Bosons at fillings 1, 3/2 and 20 of the lowest Landau level, with softened Coulomb repulsion and a contact force

Spinless bosons on the infinite plane are confined to the lowest Landau level, with ν particles per flux quantum. Lengths are in magnetic lengths. The Coulomb law is softened over a length 0.6. The pair potential is v(r) = 5 × 1/√(r² + 0.36), with transform v̂(k) = 5 × 2π exp(−0.6k)/k. A contact force adds the pseudopotential V₀ = 1. We bound ε, the least interaction energy per particle less the uniform mean field, in this projected model.

Bounds are rounded outwards: lower ones and their terms down, and upper ones (the trial states' energies) up. Gaps and percentages come from the printed numbers.

The guiding centres Rⱼ have a structure factor s = ⟨|Σⱼ exp(ik·Rⱼ)|²⟩/N ≥ 0, averaged over angles and without the mean density's peak. Write x = k² and [f] = ∫s f exp(−x/2) dx. A particle has on average aₘ = 2ν − 2(−1)ᵐ + [Lₘ] ≥ 0 partners of relative angular momentum m, with Laguerre's Lₘ(x). The statistics make aₘ = 0 for odd m. With U = 1 + v̂/(4π), ε = ε₀ + [U]/2, where ε₀ = −½∫U exp(−x/2) dx = −3.058, rounded down. Since s ≥ 0, any W ≤ U has [W] ≤ [U]. A certificate is a W whose moment the constraints bound from below. Interval arithmetic proves each inequality for all x > 0.

ν = 1.
W = −0.21L₁ + 0.03L₃ = −0.18 + 0.12x + 0.09x²/2 − 0.03x³/6 ≤ U

x | 0.5 | 1 | 2 | 4 | 7.4 | 10 | 15
U | 3.313 | 2.372 | 1.757 | 1.376 | 1.180 | 1.119 | 1.063
W | −0.109 | −0.020 | 0.200 | 0.700 | 1.146 | 0.520 | −5.130

So [W] = 0.36 + 0.36ν, and ε ≥ −3.058 + 0.360 = −2.698.

ν = 3/2. Use the same certificate.

So [W] = 0.36 + 0.36ν, and ε ≥ −3.058 + 0.450 = −2.608.

ν = 20. Use the same certificate.

So [W] = 0.36 + 0.36ν, and ε ≥ −3.058 + 3.780 = 0.722.

From above, a condensate with one vortex in each cell of area 2π has ε = νΣU(G²) exp(−G²/2), over nonzero reciprocal vectors. The triangular lattice's first shells, of six each, have G² = 4π/√3 times 1, 3 and 4, where U = 1.184, 1.033 and 1.018. The table sums all shells, unrounded.

State | ν = 1 | ν = 3/2 | ν = 20
triangular vortex lattice | 0.19 | 0.29 | 3.79
square vortex lattice | 0.22 | 0.33 | 4.39

Optimized lower bounds follow, first from the pair constraints up to a given m, and last with one group of them left out.

Constraints | ν = 1 | ν = 3/2 | ν = 20 | Time
s ≥ 0 alone | −3.06 | −3.06 | −3.06 | –
m ≤ 1 | −3.06 | −3.06 | −3.06 | 0.02 s
m ≤ 3 | −2.69 | −2.60 | 0.83 | 0.03 s
m ≤ 5 | −2.64 | −2.55 | 0.94 | 0.04 s
m ≤ 7 | −2.64 | −2.55 | 0.94 | 0.06 s
m ≤ 11 | −2.63 | −2.54 | 0.95 | 0.06 s
m ≤ 15 | −2.63 | −2.54 | 0.95 | 0.08 s
m ≤ 19 | −2.63 | −2.54 | 0.95 | 0.09 s
m ≤ 19 without the statistics' zeros | −3.06 | −3.06 | −3.06 | –
m ≤ 19 without aₘ ≥ 0 | −2.68 | −2.59 | 0.91 | –

With gaps relative to |ε₀|:
At ν = 1, −2.63 ≤ ε ≤ 0.19 (92%).
At ν = 3/2, −2.54 ≤ ε ≤ 0.29 (93%).
At ν = 20, 0.95 ≤ ε ≤ 3.79 (93%).

The first amplitudes at the relaxations' optima are uncertified, and 0 means under 0.0005.

m | 0 | 2 | 4 | 6
pseudopotential Vₘ | 4.26 | 1.62 | 1.20 | 0.992
ν = 1: aₘ with pair constraints | 0.72 | 7.38 | 0 | 4.36
in the best trial state | 2.32 | 6.13 | 0 | 8.57
ν = 3/2: aₘ with pair constraints | 1.87 | 10.47 | 0 | 8.32
in the best trial state | 3.48 | 9.20 | 0 | 12.86
ν = 20: aₘ with pair constraints | 44.77 | 123.97 | 0 | 165.88
in the best trial state | 46.38 | 122.63 | 0 | 171.42